A moment hierarchy for spins 1 and 2 on an elongated square pyramid

Sites 1…8 have spin s = 2; site 9 has spin s = 1. H = Σ J Sᵢ·Sⱼ over 16 bonds:
J = 1 on 1–2, 1–4, 1–5, 1–9, 2–3, 2–6, 2–9, 3–4, 3–7, 3–9, 4–8, 4–9, 5–6, 5–8, 6–7, 7–8
It has 1,171,875 states and 8 site symmetries. Enclose its ground-state energy E₀.

Bounds are rounded outwards (lower ones down, upper ones up). Gaps and percentages come from the printed bounds.

Luttinger–Tisza. As a matrix, J + diag(μ) ⪰ 0 for μ = 3.01 on {1,2,3,4}, 3 on {5,6,7,8} and 0.84 on {9}. Then H + ½Σ μSᵢ² is a sum of squares, and E₀ ≥ −½Σ μ s(s+1) = −½(4×3.01×6 + 4×3×6 + 0.84×2) ≥ −72.960. With s² instead, unentangled states have ⟨H⟩ ≥ −48.500.

Or split H into solvable pieces and their symmetry images, and add up the minima. S(A) sums the spins on the sites A:
  0.25 S₁·S(2,4,5) ≥ −0.25×2×(6 + 1) = −3.5; likewise S₂·S(1,3,6), S₃·S(2,4,7) and S₄·S(1,3,8)
  0.5 S₅·S(1,6,8) ≥ −0.5×2×(6 + 1) = −7; likewise S₆·S(2,5,7), S₇·S(3,6,8) and S₈·S(4,5,7)
  0.25 S(1,2,9)² ≥ 0; likewise S(1,4,9)², S(2,3,9)² and S(3,4,9)²
  0.25 S₁·S₅ ≥ −0.25×2×(2 + 1) = −1.5; likewise S₂·S₆, S₃·S₇ and S₄·S₈
Pairs in several pieces get their full J: 0.5 + 2×0.25 = 1 on 1–2, 1–5; 2×0.5 = 1 on 1–9, 5–6 (and pairs equivalent by symmetry). Subtract the squares' s(s+1) terms, 2×6 + 1×2 = 14. So E₀ ≥ −4×3.5 − 4×7 − 4×1.5 − 14 = −62. Luttinger–Tisza's optimum would make 0.5 S₅·S(1,6,8) ≈ −9.0, below its minimum.

From above, couple spins of sizes a and b to c (a ⊗ b → c), step by step. In a coupled state Sᵢ acts as gᵢS(A) (projection theorem), with g = 1 at first. Joining A to B adds the energy K times the product S(A)·S(B), where K = Σ J gᵢgⱼ over the bonds between them:
  Align S(2,4) to 4: g = 1/2.
  Align S(3,6,8) to 6: g = 1/3.
  S(2,4) with S₉, 4 ⊗ 1 → 4: product (20 − 20 − 2)/2 = −1, K = 2×1×(1/2) = 1, energy −1; g scales by (20 − 1)/20 = 19/20 and 1/20.
  S(3,6,8) with S₇, 6 ⊗ 2 → 4: product (20 − 42 − 6)/2 = −14, K = 3×1×(1/3) = 1, energy −14; g scales by (42 − 14)/20 = 7/5 and −2/5.
  S₁ with S(3,6,7,8), 2 ⊗ 4 → 6: product (42 − 6 − 20)/2 = 8, K = 0, energy 0; g scales by (6 + 8)/42 = 1/3 and 2/3.
  S(2,4,9) with S₅, 4 ⊗ 2 → 6: product (42 − 20 − 6)/2 = 8, K = 0, energy 0; g scales by (20 + 8)/42 = 2/3 and 1/3.
  S(1,3,6,7,8) with S(2,4,5,9), 6 ⊗ 6 → 0: product (0 − 42 − 42)/2 = −42, K = 2×1×(19/60)×(1/3) + 1×(1/3)×(1/3) + 1×(1/30)×(1/3) + 4×1×(14/45)×(19/60) + 1×(1/30)×(14/45) + 2×1×(14/45)×(1/3) = 638/675, energy −8932/225.
So E₀ ≤ −1 − 14 − 8932/225 < −54.697, with S = 0.

Matrix-product states of spin 0 keeping 10, 30 and 84 multiplets (0.7 s) certify E₀ ≤ −55.755, −55.8692 and −55.8701. From below, minimize ⟨H⟩ over moments that obey ⟨O†O⟩ ≥ 0 for O in a growing span of operators, and two commutator conditions that any ground state meets. Quadratics are Sᵢ·Sⱼ, Sᵢ×Sⱼ and the symmetric traceless tensors SᵢᵃSⱼᵇ (also with i = j). Gaps are relative to the best trial energy, −55.8701:
  the identity and the 9 spins, which is Luttinger–Tisza with the best μ (9 moments, <0.1 s): E₀ ≥ −72.833, gap 30%
  + quadratics on the 16 bonds (78 moments, <0.1 s): E₀ ≥ −56.212, gap 0.61%
  + quadratics on 32 pairs within distance 2 (125 moments, 0.2 s): E₀ ≥ −55.986, gap 0.21%
  + quadratics on all 36 pairs (125 moments, 0.2 s): E₀ ≥ −55.972, gap 0.18%
  + ⟨[H, Sᵢ·Sⱼ×Sₖ]⟩ = 0 (125 moments, 0.1 s): E₀ ≥ −55.966, gap 0.17%
  + ⟨[O†, [H, O]]⟩ ≥ 0 (125 moments, 0.6 s): E₀ ≥ −55.940, gap 0.13%
  + Sᵢ(Sⱼ·Sₖ) and Sᵢ·Sⱼ×Sₖ on connected sites (746 moments, 2 s): E₀ ≥ −55.8727, gap 0.0047%
So −6.20808 ≤ E₀/9 ≤ −6.20778. Entanglement gains at least −48.5 + 55.8701 = 7.3701, and the enclosure's width, 0.0026, is 0.035% of that.

The quadratics gain 16.861 in reaching −55.972. That bound falls to −57.345 (8% of the gain lost) without Sᵢ·Sⱼ, falls to −66.695 (64% of the gain lost) without Sᵢ×Sⱼ and barely changes without the tensors.

Uncertified mean ⟨Sᵢ·Sⱼ⟩ in the last relaxation (trial state in brackets), for 32 of the 36 pairs:
  distance 1: −4.34 (−4.34) on 4 pairs like 1–2, −4.53 (−4.53) on 4 pairs like 1–5, −0.51 (−0.51) on 4 pairs like 1–9, −4.60 (−4.60) on 4 pairs like 5–6
  distance 2: 3.88 (3.88) on 2 pairs like 1–3, 3.82 (3.82) on 8 pairs like 1–6, 3.88 (3.88) on 2 pairs like 5–7
  distance 3: −3.81 (−3.82) on 4 pairs like 1–7
The pieces' gap of 11% arises as the trial state's unrounded correlations give 0.25 S₁·S(2,4,5) ≈ −3.30 against −3.5, 0.5 S₅·S(1,6,8) ≈ −6.86 against −7, 0.25 S(1,2,9)² ≈ 0.82 against 0 and 0.25 S₁·S₅ ≈ −1.13 against −1.5.

With ⟨H⟩ at most the trial energy, quadratics and commutators certify that in any ground state ⟨Sᵢ·Sⱼ⟩, averaged over the 4 pairs like 1–9, is in [−0.57, −0.35], out of [−3, 2]. Likewise S(S+1) ≤ 0.8, so the total spin is 0.